Free energy of the spin-½ transverse-field Ising antiferromagnet on the star (3.12.12) lattice at T = 2

The infinite star (3.12.12) lattice has sites A to F in each cell (x,y). The bonds are A–B, A–C, A–F(0,−1), B–C, B–E(−1,0), C–D, D–E, D–F, E–F and their translates, where a bare letter means cell 0. Each site has Pauli matrices X, Y, Z, and H is the sum of XᵢXⱼ over bonds and −4 Zᵢ over sites. Bound f = −T ln tr e^(−H/T) per site.

Bounds are rounded outwards (lower ones down, upper ones up). Gaps and their scale Δ come from the printed numbers, and Δ is rounded up.

Cover the lattice with copies of a tile of N sites. The product of their Gibbs states gives Nf ≤ −T ln tr e^(−H_tile/T) + ⟨cut bonds⟩ (Gibbs–Bogoliubov). For a lower bound, put bonds related by H's symmetries in one class, and divide each coupling in the tile by the share of its class that the tiles keep. H is then the mean of that tiling's symmetric images, and as f is concave in H, Nf is at least the scaled tile's free energy.

The tile 1 = A, 2 = B, 3 = C, 4 = D, 5 = E, 6 = F has the trace e^(12.197) + e^(8.98) + 2e^(8.61) + e^(8.27) + e^(7.32) + … ≈ 225033, and the cut bonds average zero, so f ≤ −4.1080. Scaling 3–4 by 3 makes the trace e^(12.443) + e^(9.89) + 2e^(8.86) + e^(8.10) + e^(7.66) + … ≈ 295585, so f ≥ −4.1990.

Now order the sites by y, then x, then letter. Give each a shield, a few earlier sites, and let h be its bonds to earlier sites plus its field. By strong subadditivity, f is at least the mean over sites of ⟨h⟩ − T[S(site and shield) − S(shield)]. Each term alone is at least −T ln λmax(R), where R is e^(−h/T) traced over the site.
A has the earlier neighbour F(0,−1), and R = 7.985. Its shield then grows by E(−1,0), F(1,−1), F(−1,0).
B has the earlier neighbours A, E(−1,0), and R has eigenvalues 7.524 (×2), 9.463 (×2). Its shield then grows by F(1,−1), F(−1,0).
C has the earlier neighbours B, A, and R has eigenvalues 7.524 (×2), 9.463 (×2). Its shield then grows by F(1,−1), F(−1,0).
D has the earlier neighbour C, and R = 7.985. Its shield then grows by F(1,−1), F(−1,0), F(2,−1).
E has the earlier neighbour D, and R = 7.985. Its shield then grows by F(1,−1), F(2,−1), F(−1,0).
F has the earlier neighbours E, D, and R has eigenvalues 7.524 (×2), 9.463 (×2). Its shield then grows by F(−1,0), F(2,−1).
So −(1/3) ln(7.985 × 9.463 × 9.463 × 7.985 × 7.985 × 9.463) gives f ≥ −4.33. The Markov entropy decomposition instead minimizes that mean over density matrices that agree wherever their images under H's symmetries overlap, with shields grown to k sites. Its gap to the best tiling's f ≤ −4.1080 is given relative to Δ = 2.75, the most that the best lower bound lets f lie below −T ln 2.
k | unknown averages | f ≥ | gap/Δ | time
1 | 20 | −4.1370 | 1.1% | 0.2 s
2 | 50 | −4.1346 | 0.97% | 0.2 s
3 | 305 | −4.1346 | 0.97% | 0.5 s
4 | 1223 | −4.1344 | 0.96% | 4 s

These are some uncertified averages in the density matrices that attain those bounds, with a dash where none of them holds the sites.
average | k = 1 | k = 2 | k = 4
⟨XX⟩ on A, B | −0.120 | −0.118 | −0.117
⟨XX⟩ on A, F(0,−1) | −0.155 | −0.152 | −0.151
⟨Z⟩ on A | 0.935 | 0.937 | 0.937
⟨XX⟩ on A, E(−1,0) | 0.153 | 0.023 | 0.022
⟨XX⟩ on F(0,−1), E(−1,0) | – | −0.008 | −0.008
⟨XX⟩ on D, F(1,−1) | – | 0.005 | 0.002
⟨XX⟩ on C, F(1,−1) | – | −0.015 | −0.001

For comparison, the high-temperature series −T ln 2 − (35/4)T⁻¹ + (1/3)T⁻² + (707/24)T⁻³ is no bound. It is set beside the bounds on f here.
T | k = 2 ≥ | tiles ≤ | series
8 | −6.583 | −6.564 | −6.576
4 | −4.611 | −4.584 | −4.479
2 | −4.135 | −4.108 | −1.996
1 | −4.100 | −4.066 | 20.349
1/2 | −4.106 | −4.065 | 219.153